Lowest energy at 8 flux quanta per cell in a square lattice with plane group p4

A spinless charge in the infinite plane has H = (−i∇ − A)² + V, with

V = 0.8 C₁ + 0.5 C₂
C₁ = cos(2x + y) + cos(x − 2y)
C₂ = cos(2x − y) + cos(x + 2y)

Lengths are in units of a/2π and energies of (2πħ/a)²/2m, for a square of side a. Reciprocal vectors G = (h, j) have integer entries, and |G|² = h² + j². The field B = curl A is uniform, and B times the cell's area is 2π × 8. Bound the bottom E₀ of the spectrum.

Bounds are rounded outwards (lower ones down, upper ones up) unless marked ≈, and the factors exp(−X/2) and √(1 − exp(−X)) below are rounded up. Percentages come from the printed numbers.

The cell's area is 4π², so B ≈ 1.2732395, and without V the Landau levels are (2n + 1)B. Term by term, V ≥ v = −(0.8×2 + 0.5×2) = −2.6. Hence E₀ ≥ B + v ≥ −1.327. By the diamagnetic inequality, E₀ is also at least its value with no field, which plane waves put above −0.182. To mix the two, let K = (−i∇ − A)² ≥ B and write H = 0.5K + (0.5K + V). The bracket is at least the bottom of −0.5∇² + V, which plane waves put above −0.448. So E₀ ≥ 0.5B − 0.448 ≥ 0.188, better than either.

Let P project on the lowest Landau level. It turns a wave exp(iG·r) into exp(−X/2) times a unitary, with X = |G|²/2B. These are the waves of V and V²:

wave | G² | sum of coefficients' sizes ≤ | X | exp(−X/2) ≤
C₁ | 5 | 2 | 1.963 | 0.375
C₂ | 5 | 2 | 1.963 | 0.375
C₃ = cos x cos y | 2 | 1 | 0.785 | 0.676
C₄ = cos 2x + cos 2y | 4 | 2 | 1.571 | 0.456
C₅ = cos(3x + y) + cos(x − 3y) | 10 | 2 | 3.93 | 0.141
C₆ = cos(3x − y) + cos(x + 3y) | 10 | 2 | 3.93 | 0.141
C₇ = cos 4x + cos 4y | 16 | 2 | 6.28 | 0.044
C₈ = cos 3x cos 3y | 18 | 1 | 7.07 | 0.030
C₉ = cos(4x + 2y) + cos(2x − 4y) | 20 | 2 | 7.85 | 0.020
C₁₀ = cos(4x − 2y) + cos(2x + 4y) | 20 | 2 | 7.85 | 0.020

So ‖PVP‖ ≤ 1.6×0.375 + 1×0.375 = 0.975. Each wave leaks out of the level with amplitude √(1 − exp(−X)), so the squared coupling to higher levels is at most (1.6×0.928 + 1×0.928)² ≤ 5.83. It's also at most ‖PV²P‖, and
V² = 0.89 + 0.8 C₃ + 0.4 C₄ + 0.25 C₅ + 0.64 C₆ + 0.4 C₇ + 0.8 C₈ + 0.32 C₉ + 0.125 C₁₀
makes that at most 0.89 + 0.8×0.676 + 0.8×0.456 + 0.5×0.141 + 1.28×0.141 + 0.8×0.044 + 0.8×0.03 + 0.64×0.02 + 0.25×0.02 ≤ 2.13. The two blocks of H are at least B − 0.975 ≥ 0.2982 and 3B + v ≥ 1.2197. The 2×2 matrix with that diagonal and squared coupling 2.13 gives E₀ ≥ −0.772, which is no improvement. From above, the level's Gaussian state damps each wave by exp(−X). Centred at (1, 1)π, where C₁ ≈ −2.00 and C₂ ≈ −2.00, it gives E₀ ≤ 0.909.

The unitaries for (1, 0) and (0, 1) commute up to exp(±2πi × 1/8), so they reduce to 8×8 clock and shift matrices, times phases exp(iθ₁) and exp(iθ₂). Now let P keep N levels. At each θ, Ritz's method gives an upper bound. Any E < (2N + 1)B + v is a lower one if no eigenvalue falls below it on subtracting [PV²P − (PVP)²]/[(2N + 1)B + v − E] (Schur). The best state's energy is stationary in θ, so a grid of half-spacing δ misses it by at most ½Σ|V(G)|(|h| + |j|)²δ² ≈ 11.7δ², an allowance that the lower bounds include.

N | (2N + 1)B + v | E₀ ≥ | E₀ ≤ | width/(B − E₀) | allowance for θ | time
1 | 1.22 | −0.101 | 0.812 | 131% | 0.0056 | 0.2 s
2 | 3.77 | 0.438 | 0.712 | 39% | 0.0056 | 0.3 s
4 | 8.86 | 0.567 | 0.594 | 3.9% | 0.00062 | 4.8 s
8 | 19.05 | 0.57500 | 0.57599 | 0.14% | 0.00062 | 9.1 s
14 | 34.32 | 0.57508 | 0.57571 | 0.090% | 0.00062 | 18 s

So 0.57508 ≤ E₀ ≤ 0.57571, and the lattice lowers the energy by between 0.69752 and 0.69816. The lowest level's upper bound alone finds 66% of the proved 0.69752. At other fields:

flux quanta | B | E₀ | B − E₀
0 | 0 | [−0.182, −0.181] | [0.181, 0.182]
4 | 0.6366 | [0.229, 0.232] | [0.404, 0.408]
8 | 1.2732395 | [0.57508, 0.57571] | [0.69752, 0.69816]
16 | 2.5465 | [1.391, 1.393] | [1.153, 1.156]